Gap at charge neutrality of a Dirac cone in a square superlattice with plane group p4gm

In the infinite plane, H = σ·p + U + mσz with p = −i∇ and

U = 0
m = 0.2 − 0.8 C₁ + 0.3 C₂ + 0.4 C₃
C₁ = cos x cos y
C₂ = sin 2x sin y − sin x sin 2y
C₃ = cos 2x cos 2y

The coordinates are the phases of the reciprocal basis vectors b₁ and b₂, the second anticlockwise of the first, and energies are in units of ħ|b₁| times the cone's velocity. Reciprocal vectors G = (h, j) have integer entries, and |G|² = h² + j². Number the bands in order as …, −1, 1, …, continuing from the bare cones. Bound Δ = min E₁(k) − max E₋₁(k).

Bounds, including those on ‖W‖ and |k| below, are rounded outwards (lower ones down, upper ones up). Percentages and bounds on Δ come from the printed numbers.

Subdivision bounds the two entries of W = U + mσz: −0.43 ≤ 0.2 − 0.8 C₁ + 0.3 C₂ + 0.4 C₃ ≤ 1.41 and −1.41 ≤ −0.2 + 0.8 C₁ − 0.3 C₂ − 0.4 C₃ ≤ 0.43. So ‖W‖ ≤ 1.41.

H has no lowest level, so a truncated matrix A gives no bound by itself. In the window |E| < 0.64, and for |k| ≤ 0.708, an omitted wave keeps a margin d = |G| − 0.708 − 1.41 − 0.64. If every d is positive, the omitted block of H − E has an inverse between ±1/d, even while W is being switched on. So by the Schur complement, with N states kept, bands −1 and 1 lie between levels N/2 and N/2 + 1 of A − R and the same levels of A + R, where R = Σ W|p⟩⟨p|W/d over the omitted states. A bound counts only if it falls inside the window. Where a coarse search puts the edges:

states | least d | E₋₁ at Γ, in A | certified | E₁ at Γ, in A | certified
18 | (√4 − 0.708) − 2.05 ≈ −0.76 | −0.1778 | no bound | 0.1778 | no bound
42 | (√8 − 0.708) − 2.05 ≈ 0.07 | −0.1737 | [−0.7, 0.4] | 0.1737 | [−0.4, 0.7]
90 | (√16 − 0.708) − 2.05 ≈ 1.24 | −0.1664 | [−0.1684, −0.1644] | 0.1664 | [0.1644, 0.1684]
162 | (√26 − 0.708) − 2.05 ≈ 2.34 | −0.16674 | [−0.16677, −0.16671] | 0.16674 | [0.16671, 0.16677]

In A, E₋₁ is too low with 18 or 42 states and too high with 90 states, and E₁ is too low with 90 states and too high with 18 or 42 states. The lattice's symmetries, with the spin turned to match and time reversed for each reflection, leave 1/8 of the zone, a triangle with corners Γ = (0, 0), X = (1/2, 0) and M = (1/2, 1/2).

k | bare cones | E₋₁ | E₁
Γ | 0, 0 | [−0.167, −0.166] | [0.166, 0.167]
X | −0.50, 0.50 | [−0.482, −0.481] | [0.481, 0.482]
M | −0.71, 0.71 | [−0.550, −0.549] | [0.549, 0.550]

A is affine in k. On a triangle, the top Ritz value of A + R in the centre's states up to band −1 is convex, and so greatest at a corner. Six triangles give E₋₁ ≤ −0.156:

corners | top Ritz value there
Γ, (1/8, 0), (1/16, 1/16) | −0.156, −0.193, −0.181
(1/16, 1/16), (1/8, 0), (1/8, 1/8) | −0.182, −0.193, −0.225
(1/8, 0), (1/4, 0), (1/8, 1/8) | −0.197, −0.273, −0.215
(1/8, 1/8), (1/4, 0), (1/4, 1/4) | −0.225, −0.256, −0.345
(1/4, 0), X, (1/4, 1/4) | −0.273, −0.463, −0.316
(1/4, 1/4), X, M | −0.346, −0.419, −0.504

For E₁, add to A − R a large multiple of the projector on the centre's states up to band −1. By its rank, the least eigenvalue is still at most the level that bounds E₁. That is concave, and so least at a corner. Six triangles give E₁ ≥ 0.156:

corners | least eigenvalue there
Γ, (1/8, 0), (1/16, 1/16) | 0.156, 0.193, 0.181
(1/16, 1/16), (1/8, 0), (1/8, 1/8) | 0.182, 0.193, 0.225
(1/8, 0), (1/4, 0), (1/8, 1/8) | 0.197, 0.273, 0.215
(1/8, 1/8), (1/4, 0), (1/4, 1/4) | 0.225, 0.256, 0.345
(1/4, 0), X, (1/4, 1/4) | 0.273, 0.463, 0.316
(1/4, 1/4), X, M | 0.346, 0.419, 0.503

Conversely, E₋₁ ≥ −0.16677 at Γ and E₁ ≤ 0.16677 there too, so Δ ≤ 0.33354. The slack is the distance to that, as a share of its size. Now bisect the worst cell repeatedly, each half keeping its parent's bound if that is better.

triangles | max E₋₁ ≤ | min E₁ ≥ | Δ ≥ | slack | time
6 + 6 | −0.156 | 0.156 | 0.312 | 6.5% | 0.7 s
24 + 24 | −0.16671 | 0.16671 | 0.33342 | 0.036% | 2.9 s

So 0.33342 ≤ Δ ≤ 0.33354. Discarding the cells whose bounds rule them out puts the maximum within 0.0079 of Γ and the minimum within 0.0079 of Γ, up to symmetry.